Free energy of the spin-½ Heisenberg antiferromagnet on the star (3.12.12) lattice at T = 2

The infinite star (3.12.12) lattice has sites A to F in each cell (x,y). The bonds are A–B, A–C, A–F(0,−1), B–C, B–E(−1,0), C–D, D–E, D–F, E–F and their translates, where a bare letter means cell 0. Each site has Pauli matrices σ = (X, Y, Z), and H is the sum of σᵢ·σⱼ over bonds. Bound f = −T ln tr e^(−H/T) per site.

Bounds are rounded outwards (lower ones down, upper ones up). Gaps and their scale Δ come from the printed numbers, and Δ is rounded up.

Cover the lattice with copies of a tile of N sites. The product of their Gibbs states gives Nf ≤ −T ln tr e^(−H_tile/T) + ⟨cut bonds⟩ (Gibbs–Bogoliubov). For a lower bound, put bonds related by H's symmetries in one class, and divide each coupling in the tile by the share of its class that the tiles keep. H is then the mean of that tiling's symmetric images, and as f is concave in H, Nf is at least the scaled tile's free energy.

The tile 1 = A, 2 = B, 3 = C, 4 = D, 5 = E, 6 = F has these levels.
total spin 0: −9, −1 − 4√2, −5 (×2), −1 + 4√2
total spin 1: the characteristic polynomial has the factor E³ + E² − 33E − 1, and the levels are −7 (×2), −6.252, −5, −1 (×2), −0.030, 1, 5.283
total spin 2: 2 − √17, 1 (×3), 2 + √17
total spin 3: 7
With them unrounded, the trace is e^(9/2) + 6e^(7/2) + e^(3.33) + 3e^(3.13) + 5e^(5/2) + … ≈ 484.9, and the cut bonds average zero, so f ≤ −2.0613. Scaling 3–4 by 3 makes the trace e^(15/2) + 6e^(5.8723) + e^(4.96) + 3e^(4.671) + 5e^(3.775) + … ≈ 4656, so f ≥ −2.8154.

These are the bounds from the most compact tiles found, with times that leave out that search.
N | bonds kept | f ≥ | f ≤ | time
6 | 7 of 9 | −2.8154 | −2.0613 | 0.03 s
12 | 15 of 18 | −2.5949 | −2.1140 | 2 s

Now order the sites by y, then x, then letter. Give each a shield, a few earlier sites, and let h be its bonds to earlier sites. By strong subadditivity, f is at least the mean over sites of ⟨h⟩ − T[S(site and shield) − S(shield)]. Each term alone is at least −T ln λmax(R), where R is e^(−h/T) traced over the site.
A has the earlier neighbour F(0,−1), and R = 3.151. Its shield then grows by E(−1,0), F(1,−1), F(−1,0), F(2,−1).
B has the earlier neighbours A, E(−1,0), and R has eigenvalues 2.000, 5.417 (×3). Its shield then grows by F(1,−1), F(−1,0), F(2,−1).
C has the earlier neighbours B, A, and R has eigenvalues 2.000, 5.417 (×3). Its shield then grows by F(1,−1), F(−1,0), F(2,−1).
D has the earlier neighbour C, and R = 3.151. Its shield then grows by F(1,−1), F(−1,0), F(2,−1), F(−2,0).
E has the earlier neighbour D, and R = 3.151. Its shield then grows by F(1,−1), F(2,−1), F(−1,0), F(3,−1).
F has the earlier neighbours E, D, and R has eigenvalues 2.000, 5.417 (×3). Its shield then grows by F(−1,0), F(2,−1), F(−2,0).
So −(1/3) ln(3.151 × 5.417 × 5.417 × 3.151 × 3.151 × 5.417) gives f ≥ −2.84. The Markov entropy decomposition instead minimizes that mean over density matrices that agree wherever their images under H's symmetries overlap, with shields grown to k sites. Its gap to the best tiling's f ≤ −2.1140 is given relative to Δ = 1.01, the most that the best lower bound lets f lie below −T ln 2.
k | unknown averages | f ≥ | gap/Δ | time
1 | 3 | −2.4258 | 31% | 0.2 s
2 | 6 | −2.3999 | 28% | 0.2 s
3 | 38 | −2.3998 | 28% | 0.6 s
4 | 122 | −2.3895 | 27% | 0.9 s
5 | 513 | −2.3895 | 27% | 4 s

These are some uncertified averages in the density matrices that attain those bounds, with a dash where none of them holds the sites.
average | k = 1 | k = 2 | k = 5
⟨XX⟩ on A, B | −0.304 | −0.299 | −0.297
⟨XX⟩ on A, F(0,−1) | −0.606 | −0.596 | −0.581
⟨ZZ⟩ on A, E(−1,0) | 0.271 | 0.115 | 0.114
⟨ZZ⟩ on F(0,−1), E(−1,0) | – | −0.065 | −0.062
⟨ZZ⟩ on D, F(1,−1) | – | 0.027 | 0.012
⟨ZZ⟩ on C, F(1,−1) | – | −0.036 | −0.005

With translations as the only lattice symmetry, k = 4 gives −2.3950. For comparison, the high-temperature series −T ln 2 − (9/4)T⁻¹ − (1/2)T⁻² + (35/8)T⁻³ is no bound. It is set beside the bounds on f here.
T | k = 4 ≥ | tiles ≤ | series
8 | −5.830 | −5.777 | −5.826
4 | −3.328 | −3.209 | −3.298
2 | −2.390 | −2.114 | −2.089
1 | −2.227 | −1.706 | 0.932
1/2 | −2.252 | −1.581 | 28.153